Order of two Bloch levels at Y in an orthorhombic lattice with space group Pbca

A particle in the infinite continuum has H = −∇² + V, with

V = −2 C₁ + 2 C₂ + 2 C₃
C₁ = sin x sin 2z
C₂ = cos x sin y sin 2z
C₃ = sin 2x cos y sin z

The coordinates are the phases bᵢ·r of the cell's reciprocal basis, so ∇² = ∂x² + 1.5∂y² + 0.5∂z², with energies in units of ħ²b₁²/2m. Reciprocal vectors G = (h, j, l) have integer entries, and |G|² = h² + 1.5j² + 0.5l².

At Bloch vector k = (0, 1/2, 0), sector A is even under (x, y, z) → (−x + π, −y, z + π) and (x + π, y, −z + π). Sector B is even under (x + π, −y + π, −z), and odd under (x + π, y, −z + π). Bound their lowest levels, E_A and E_B, and Δ = E_B − E_A.

Bounds are rounded outwards (lower ones down, upper ones up), and each term in a sum's upper bound is rounded up. Percentages and bounds on Δ come from the printed numbers.

Term by term V ≥ −(2×1 + 2×1 + 2×1) = −6, and subdividing the cell proves V ≥ v = −3.49.

Sector A has symmetrized waves of kinetic energy 0.375, 0.875, 1.875, …, of which nine are needed.

function | kinetic energy t | mean square
f₁ = cos(y/2) | 0.375 | 1/2
f₂ = sin(x + y/2) sin 2z | 3.375 | 1/4
f₃ = sin(x − y/2) sin 2z | 3.375 | 1/4
f₄ = sin(2x + y/2) sin z | 4.875 | 1/4
f₅ = sin(2x − y/2) sin z | 4.875 | 1/4
f₆ = sin(x + 3y/2) sin 2z | 6.375 | 1/4
f₇ = sin(x − 3y/2) sin 2z | 6.375 | 1/4
f₈ = sin(2x + 3y/2) sin z | 7.875 | 1/4
f₉ = sin(2x − 3y/2) sin z | 7.875 | 1/4

C₁f₁ = (1/2) f₂ + (1/2) f₃
C₂f₁ = (1/4) f₂ − (1/4) f₃ + (1/4) f₆ − (1/4) f₇
C₃f₁ = (1/4) f₄ + (1/4) f₅ + (1/4) f₈ + (1/4) f₉
Vf₁ = −0.5 f₂ − 1.5 f₃ + 0.5 f₄ + 0.5 f₅ + 0.5 f₆ − 0.5 f₇ + 0.5 f₈ + 0.5 f₉

So f₁ has energy θ = 0.375, and squared couplings (after normalization) w₂ = 0.5²/2 = 0.125, w₃ = 1.5²/2 = 1.125, w₄ = 0.5²/2 = 0.125, w₅ = 0.5²/2 = 0.125, w₆ = 0.5²/2 = 0.125, w₇ = 0.5²/2 = 0.125, w₈ = 0.5²/2 = 0.125 and w₉ = 0.5²/2 = 0.125. W = V − v is nonnegative with mean 3.49 in f₁, so Cauchy–Schwarz gives W ≥ |Wf₁⟩⟨Wf₁|/⟨f₁, Wf₁⟩ (Aronszajn). This rank-one term lifts the lowest level of −∇² + v from −3.115 to at least E, for any E between that and the next level, −2.615, at which Σ w/(t + v − E) ≤ 3.49²/(E + 3.115) − 3.49. At E = −2.62 the left side is 1.25/2.505 + 0.25/4.005 + 0.25/5.505 + 0.25/7.005 ≤ 0.500 + 0.063 + 0.046 + 0.036 = 0.645 and the right is at least 21.116, so E_A ≥ −2.62. V averages 0 in f₃, so f₁ + u f₃ has energy (0.375 − 1.5 u + 1.6875 u²)/(1 + 0.5 u²), and u = 0.45 gives E_A ≤ 0.04.

Sector B starts at t = 0.875, 1.375, 1.375, …, of which 13 are needed.

function | t | mean square
g₁ = cos(y/2) cos z + sin(y/2) cos z | 0.875 | 1/2
g₂ = sin(x + y/2) sin z + cos(x − y/2) sin z | 1.875 | 1/2
g₃ = cos(x + y/2) sin z − sin(x − y/2) sin z | 1.875 | 1/2
g₄ = sin(x + 3y/2) sin z − cos(x − 3y/2) sin z | 4.875 | 1/2
g₅ = cos(x + 3y/2) sin z + sin(x − 3y/2) sin z | 4.875 | 1/2
g₆ = sin(x + y/2) sin 3z + cos(x − y/2) sin 3z | 5.875 | 1/2
g₇ = cos(x + y/2) sin 3z − sin(x − y/2) sin 3z | 5.875 | 1/2
g₈ = sin(2x + y/2) sin 2z − cos(2x − y/2) sin 2z | 6.375 | 1/2
g₉ = cos(2x + y/2) sin 2z + sin(2x − y/2) sin 2z | 6.375 | 1/2
g₁₀ = sin(x + 3y/2) sin 3z − cos(x − 3y/2) sin 3z | 8.875 | 1/2
g₁₁ = cos(x + 3y/2) sin 3z + sin(x − 3y/2) sin 3z | 8.875 | 1/2
g₁₂ = sin(2x + 3y/2) sin 2z + cos(2x − 3y/2) sin 2z | 9.375 | 1/2
g₁₃ = cos(2x + 3y/2) sin 2z − sin(2x − 3y/2) sin 2z | 9.375 | 1/2

C₁g₁ = (1/4) g₂ − (1/4) g₃ + (1/4) g₆ − (1/4) g₇
C₂g₁ = (1/8) g₂ + (1/8) g₃ + (1/8) g₄ − (1/8) g₅ + (1/8) g₆ + (1/8) g₇ + (1/8) g₁₀ − (1/8) g₁₁
C₃g₁ = (1/8) g₈ + (1/8) g₉ + (1/8) g₁₂ − (1/8) g₁₃
Vg₁ = −0.25 g₂ + 0.75 g₃ + 0.25 g₄ − 0.25 g₅ − 0.25 g₆ + 0.75 g₇ + 0.25 g₈ + 0.25 g₉ + 0.25 g₁₀ − 0.25 g₁₁ + 0.25 g₁₂ − 0.25 g₁₃

Here θ = 0.875, and w₂ = 0.25² = 0.0625, w₃ = 0.75² = 0.5625, w₄ = 0.25² = 0.0625, w₅ = 0.25² = 0.0625, w₆ = 0.25² = 0.0625, w₇ = 0.75² = 0.5625, w₈ = 0.25² = 0.0625, w₉ = 0.25² = 0.0625, w₁₀ = 0.25² = 0.0625, w₁₁ = 0.25² = 0.0625, w₁₂ = 0.25² = 0.0625 and w₁₃ = 0.25² = 0.0625. Now W has mean 3.49, and E = −2.12 lies between −2.615 and −2.115. The sum is 0.625/0.505 + 0.125/3.505 + 0.625/4.505 + 0.125/5.005 + 0.125/7.505 + 0.125/8.005 ≤ 1.238 + 0.036 + 0.139 + 0.025 + 0.017 + 0.016 = 1.471, against 3.49²/0.495 − 3.49 ≥ 21.116, so E_B ≥ −2.12. V averages 0 in g₃, so g₁ + u g₃ has energy (0.875 + 1.5 u + 1.875 u²)/(1 + u²), and u = −0.54 gives E_B ≤ 0.48.

So far −2.16 ≤ Δ ≤ 3.1, which leaves the order open. Now let P project on a sector's n functions of least kinetic energy, listed above or not. Ritz's upper bound ignores the rest. Schur's lower bound keeps the couplings to them, but lowers V to −3.49 among them. Aronszajn's lowers W = V + 3.49 ≥ 0 to WP(PWP)⁻¹PW, and also bounds the second level, which Temple's inequality needs.

sector | n | Ritz (upper) | Schur | Aronszajn | Temple | (upper − best lower)/splitting | time
A | 1 | 0.38 | −2.62 | −2.62 | no bound | 1016% | 4 ms
A | 4 | 0.38 | −1.13 | −1.12 | no bound | 508% | 4 ms
A | 9 | 0.00 | −0.38 | −0.30 | no bound | 102% | 5 ms
A | 23 | −0.102 | −0.191 | −0.183 | −2.494 | 27% | 7 ms
A | 55 | −0.1507 | −0.1576 | −0.1572 | −0.4423 | 2.2% | 14 ms
A | 124 | −0.15591 | −0.15607 | −0.15607 | −0.16730 | 0.054% | 42 ms
A | 253 | −0.1560435 | −0.1560465 | −0.1560464 | −0.1563973 | 0.00098% | 0.2 s
B | 1 | 0.88 | −2.12 | −2.12 | no bound | 1016% | 4 ms
B | 3 | 0.88 | −1.91 | −1.69 | no bound | 870% | 4 ms
B | 8 | 0.41 | −0.19 | −0.08 | no bound | 166% | 6 ms
B | 19 | 0.24 | 0.06 | 0.08 | −15.20 | 54% | 9 ms
B | 42 | 0.153 | 0.134 | 0.135 | −0.658 | 6.1% | 13 ms
B | 97 | 0.13988 | 0.13906 | 0.13909 | 0.07393 | 0.27% | 36 ms
B | 214 | 0.1391915 | 0.1391846 | 0.1391847 | 0.1381933 | 0.0023% | 0.1 s

Hence 0.2952282 ≤ Δ ≤ 0.2952379, and A is lower. The table's percentages take the splitting as 0.29523305. Among all the levels at this k (uncertified), E_A is shared by bands 1 and 2 and E_B is shared by bands 5 and 6.

First-order perturbation theory gives Δ = 0.5. Second order gives 0.375 − 1.25/3 − 0.25/4.5 − 0.25/6 − 0.25/7.5 ≈ −0.1722 for A, which is provably too low, by about 5.5% of |Δ|. For B it gives 0.875 − 0.625/1 − 0.125/4 − 0.625/5 − 0.125/5.5 − 0.125/8 − 0.125/8.5 ≈ 0.0407, which is provably too low, by about 33% of |Δ|.

Against E_B ≈ 0.139, at n = 8 the Ritz value, 0.403, is 0.264 too high and the Schur bound, −0.181, is 0.320 too low. The omitted part of the state has mean kinetic energy 5.9 and mean potential −0.9 (uncertified), where the bound assumes −3.49. Giving every omitted function the least of their kinetic energies, 3.875, makes the Schur bound −0.833, which multiplies its error by 3.0. Using the floor −6 instead makes the Schur bound −2.167, which multiplies its error by 7.2.